A particle in a convex octagon

The vertices are A(0, 0), B(1, 0), C(5, 3), D(7, 6), E(6, 7), F(5, 7), G(1, 4) and H(0, 1). Bound the lowest eigenvalue λ of the continuum −∇² with hard walls.

Bounds are rounded outwards (lower ones down, upper ones up), and mean energies are rounded up. Gaps and errors come from the printed bounds.

Each side has a linear function d that vanishes on it, and a point's distance from it is d/|∇d|.

side | function | length | value at (7/2, 4) | length/distance
AB | d₁ = y | 1 | 4 | 1/4
BC | d₂ = 4y + 3 − 3x | 5 | 17/2 | 50/17
CD | d₃ = 2y + 9 − 3x | √13 | 13/2 | 2
DE | d₄ = 13 − x − y | √2 | 11/2 | 4/11
EF | d₅ = 7 − y | 1 | 3 | 1/3
FG | d₆ = 3x + 13 − 4y | 5 | 15/2 | 10/3
GH | d₇ = 3x + 1 − y | √10 | 15/2 | 4/3
HA | d₈ = x | 1 | 7/2 | 2/7

The area is S = 23, the perimeter P = 21.182, and the last column adds up to Q = 10.841. As d₂ + d₆ = 16, the inradius is R ≤ 16/(5 + 5) ≤ 1.601. With j = 2.4048255… the first zero of J₀, the classical inequalities for convex regions give:

name | inequality | bound
Hersch | λ ≥ (π/2R)² | 0.9626
Makai | λ ≥ (πP/4S)² | 0.5231
Faber–Krahn | λ ≥ πj²/S | 0.7899
Pólya–Szegő | λ ≤ j²Q/2S | 1.363
Pólya | λ ≤ (πP/2S)² | 2.093

Next, |∇ψ|² = (1/5)(∂xψ − 2∂yψ)² + (1/5)(2∂xψ + ∂yψ)². The longest chords in these directions are (16/11)×(1, −2) (between G and (27/11, 12/11)) and (16/5)×(2, 1) (between D and (3/5, 14/5)). On a chord t×v, the squared derivative along v costs at least π²/t², so λ ≥ π²(121/1280 + 5/256) ≥ 1.125.

Barta's bound is the infimum of −∇²φ/φ for a positive φ. With φ = d₁^0.5 d₂^0.6 d₃^0.4 d₄^0.9 d₆^0.9 d₇^0.1 d₈^0.7 that ratio is

0.25/d₁² + 6/d₂² + 3.12/d₃² + 0.18/d₄² + 2.25/d₆² + 0.9/d₇² + 0.21/d₈² − 2.4/(d₁d₂) − 0.8/(d₁d₃) + 0.9/(d₁d₄) + 3.6/(d₁d₆) + 0.1/(d₁d₇) − 8.16/(d₂d₃) + 1.08/(d₂d₄) + 27/(d₂d₆) + 1.56/(d₂d₇) + 2.52/(d₂d₈) − 0.72/(d₃d₄) + 12.24/(d₃d₆) + 0.88/(d₃d₇) + 1.68/(d₃d₈) − 1.62/(d₄d₆) + 0.36/(d₄d₇) + 1.26/(d₄d₈) − 2.34/(d₆d₇) − 3.78/(d₆d₈) − 0.42/(d₇d₈).

Exact Bernstein coefficients on 22 triangles show it to be at least 0.861. At (2.7, 3.5), where d = (3.5, 8.9, 7.9, 6.8, 3.5, 7.1, 5.6, 2.7), it is 0.8634. This bound is below Hersch's.

Crouzeix–Raviart elements prove λ₂ ≥ 1.87, so Temple's bound is mean − variance/(1.87 − mean). The trial states are d₁d₂d₃d₄d₅d₆d₇d₈ times a polynomial. The mean energy and variance below belong to the polynomial that is best for Temple, and Rayleigh's upper bound has its own.

degree | terms | mean | variance | Temple | Rayleigh | gap/Rayleigh | time
0 | 1 | 1.324 | 1.21 | no bound | 1.324 | – | 6 ms
1 | 3 | 1.318 | 1.12 | no bound | 1.316 | – | 7 ms
2 | 6 | 1.278 | 0.764 | no bound | 1.258 | – | 8 ms
4 | 15 | 1.265 | 0.5825 | 0.302 | 1.240 | 76% | 10 ms
6 | 28 | 1.262 | 0.454 | 0.515 | 1.234 | 58% | 20 ms
8 | 45 | 1.265 | 0.364 | 0.663 | 1.2320 | 46% | 40 ms

Lehmann–Goerisch with 1161 quintic finite-element functions gives 1.230129 ≤ λ ≤ 1.230131. Measured from the latter, Temple's error at degree 8 is about 300 times Rayleigh's. At H, with 161.6°, ψ grows as r^1.11, but these polynomials as r².